Building the Kantorovich potential of three electrons on 9 sites of a square lattice

A finite lattice model has three electrons, at most one per site. The sites are A (2,0), B (0,1), C (1,1), D (2,1), E (0,2), F (1,2), G (2,2), H (1,3), J (2,3):

      A
  B C D
  E F G
    H J

The softened Coulomb pair energy 500/√(r² + 9) is rounded to w = 158, 151, 139, 134, 121, 118, 115 at squared distances r² = 1, 2, 4, 5, 8, 9, 10. The mean occupations are ρ = A 0.15, B 0.5, C 0.2, D 0.5, E 0.45, F 0.15, G 0.15, H 0.3, J 0.6. A plan is a mixture of configurations (lists of occupied sites) with these means, and V is the least mean repulsion of any plan. No quantum state with these occupations has less.

The pair energies are
    B   C   D   E   F   G   H   J
A 134 151 158 121 134 139 115 118
B     158 139 158 151 134 134 121
C         158 151 158 151 139 134
D             134 151 158 134 139
E                 158 139 151 134
F                     158 158 151
G                         151 158
H                             158

Given any potential u on the sites, call a configuration's repulsion minus its sum of u its net energy. If c is the lowest of the 84 net energies, averaging gives V ≥ c + Σ u_i ρ_i. Start from the Hartree potential Σ_{j≠i} w_ij ρ_j, rounded: u = A 377, B 348, C 417, D 355, E 365, F 436, G 423, H 388, J 329. The lowest is CFG, with c = 467 − 417 − 436 − 423 = −809, so V ≥ −809 + 1098.35 = 289.35.

If every lowest configuration has at most k electrons in a set S, but ρ(S) > k, raising u on S by δ gains δ(ρ(S) − k), until a fuller configuration ties. Each step scans many sets for an S with a large gain. It lists the configurations that are lowest, then one that ties with them soonest and its present net energy.
1. S = BDEJ has ρ = 2.05 but gets none from CFG. EFG has 1 there, at 455 − 365 − 436 − 423 = −769, so δ = 40. Now u = (377, 388, 417, 395, 405, 436, 423, 388, 369), c = −809, V ≥ 371.35.
2. S = BCDHJ has ρ = 2.1 but gets at most 1 from CFG, EFG. CDH has 3 there, at 431 − 417 − 395 − 388 = −769, so δ = 40/2 = 20. Now u = (377, 408, 437, 415, 405, 436, 423, 408, 389), c = −829, V ≥ 393.35.
3. S = ABEJ has ρ = 1.7 but gets none from CDH, CFG. BCG has 1 there, at 443 − 408 − 437 − 423 = −825, so δ = 4. Now u = (381, 412, 437, 415, 409, 436, 423, 408, 393), c = −829, V ≥ 400.15.
4. S = ADEJ has ρ = 1.7 but gets at most 1 from BCG, BCJ, CDH, CFG. BDJ has 2 there, at 399 − 412 − 415 − 393 = −821, so δ = 8. Now u = (389, 412, 437, 423, 417, 436, 423, 408, 401), c = −837, V ≥ 405.75.
5. S = BEFGHJ has ρ = 2.15 but gets at most 2 from BCJ, BDJ, CDH. BFG has 3 there, at 443 − 412 − 436 − 423 = −828, so δ = 9. Now u = (389, 421, 437, 423, 426, 445, 432, 417, 410), c = −855, V ≥ 407.1.
6. S = AEH has ρ = 0.9 but gets none from BCJ, BDJ, BFG. BDH has 1 there, at 407 − 421 − 423 − 417 = −854, so δ = 1. Now u = (390, 421, 437, 423, 427, 445, 432, 418, 410), c = −855, V ≥ 408.
7. S = DEFGHJ has ρ = 2.15 but gets at most 2 from BCJ, BDH, BDJ, BFG, CEG, CEJ. DEJ has 3 there, at 407 − 423 − 427 − 410 = −853, so δ = 2. Now u = (390, 421, 437, 425, 429, 447, 434, 420, 412), c = −859, V ≥ 408.3.
8. S = ACDFGHJ has ρ = 2.05 but gets 2 from BDH, BDJ, BFG, CEG, CEJ, DEJ. CFJ has 3 there, at 443 − 437 − 447 − 412 = −853, so δ = 6. Now u = (396, 421, 443, 431, 429, 453, 440, 426, 418), c = −871, V ≥ 408.6.
9. S = AGHJ has ρ = 1.2 but gets 1 from BDH, BDJ, BFG, CEG, CEJ, CFJ, DEJ. AEJ has 2 there, at 373 − 396 − 429 − 418 = −870, so δ = 1. Now u = (397, 421, 443, 431, 429, 453, 441, 427, 419), c = −872, V ≥ 408.8.
10. S = GHJ has ρ = 1.05 but gets 1 from AEJ, BDH, BDJ, BFG, CEG, CEJ, CFJ, DEJ. BGH has 2 there, at 419 − 421 − 441 − 427 = −870, so δ = 2. Now u = (397, 421, 443, 431, 429, 453, 443, 429, 421), c = −874, V ≥ 408.9.

The lowest configurations can now be mixed into ρ, and such a plan attains the bound:
probability | configuration | repulsion | sum of u
0.25 | BDH | 139 + 134 + 134 = 407 | 1281
0.15 | AEJ | 121 + 118 + 134 = 373 | 1247
0.15 | CEJ | 151 + 134 + 134 = 419 | 1293
0.15 | DEJ | 134 + 139 + 134 = 407 | 1281
0.1 | BDJ | 139 + 121 + 139 = 399 | 1273
0.1 | BFG | 151 + 134 + 158 = 443 | 1317
0.05 | BGH | 134 + 134 + 151 = 419 | 1293
0.05 | CFJ | 158 + 134 + 151 = 443 | 1317
Hence V = 0.25·407 + 0.15·373 + 0.15·419 + 0.15·407 + 0.1·399 + 0.1·443 + 0.05·419 + 0.05·443 = 408.9, which is 140.04 below the mean field, Σ_{i<j} w_ij ρ_i ρ_j ≈ 548.94. Relative to that 140.04, the gap was 85% initially, 11% after step 2, 1.3% after step 5, 0.21% after step 8 and 0.071% after step 9.

A state with this density exceeds V by its mean net energy above c. The next configurations are AFH (2 above), BCJ (2 above), BFJ (2 above), BGJ (2 above), CDH (2 above) and CFG (2 above), which ties with one other. So any state with this density, quantum or classical, whose repulsion is at most 409.1 has at least 90% of its probability on the ten lowest ones.